Bounds at every coupling for a quadratic-plus-octic potential in three dimensions

A particle in three dimensions has H = −∇² + V with V = 4r² + gr⁸ (ħ²/2m = 1). E₀ is its lowest energy. Enclose E₀ for every g > 0 between two values of a single function.

Bounds are rounded outwards (lower ones down, upper ones up). Percentage gaps come from the rounded numbers as printed.

The ground state has no node, so work among radial states. Here ∇²ψ = ψ″ + 2ψ′/r, with weight r².

With s = √⟨r²⟩, the uncertainty principle puts the kinetic energy at or above 9/(4s²), and ⟨r⁸⟩ ≥ s⁸. So E₀ ≥ ε(g), the minimum of Φ(s) = gs⁸ + 4s² + 9/(4s²). Setting Φ′ = 0 gives
  g = 9/(16s¹⁰) − 1/s⁶ and ε = 3s² + 45/(16s²)
which is the global minimum, as Φ(t) − ε = (t² − s²)²[9/(4s⁴) + g(t⁶ + 2s²t⁴ + 3s⁴t²)]/t².

The state ψ = e^(−ar²/2) with a = 3/(2s²) saturates the first inequality, but has ⟨r⁸⟩ = 945/(16a⁴) = 35s⁸/3. So ε(g) ≤ E₀ ≤ ε(35g/3), and as g → ∞ the ratio of the bounds tends to (35/3)^(1/5) ≈ 1.63. At g = 1/10, 1 and 10, Φ is least near s = 0.8576, 0.8129 and 0.7071, and at 35/3 times those couplings near 0.8074, 0.6988 and 0.5741.

At three couplings, the last bounds on E₀ and their gap as a share of the kinetic energy are
g | lower | upper | numerical (uncertified) | kinetic energy (uncertified) | gap
1/10 | 6.030 | 6.270 | 6.239 | 3.39 | 7.1%
1 | 6.23 | 7.23 | 7.05 | 4.38 | 23%
10 | 7.12 | 9.53 | 9.06 | 6.37 | 38%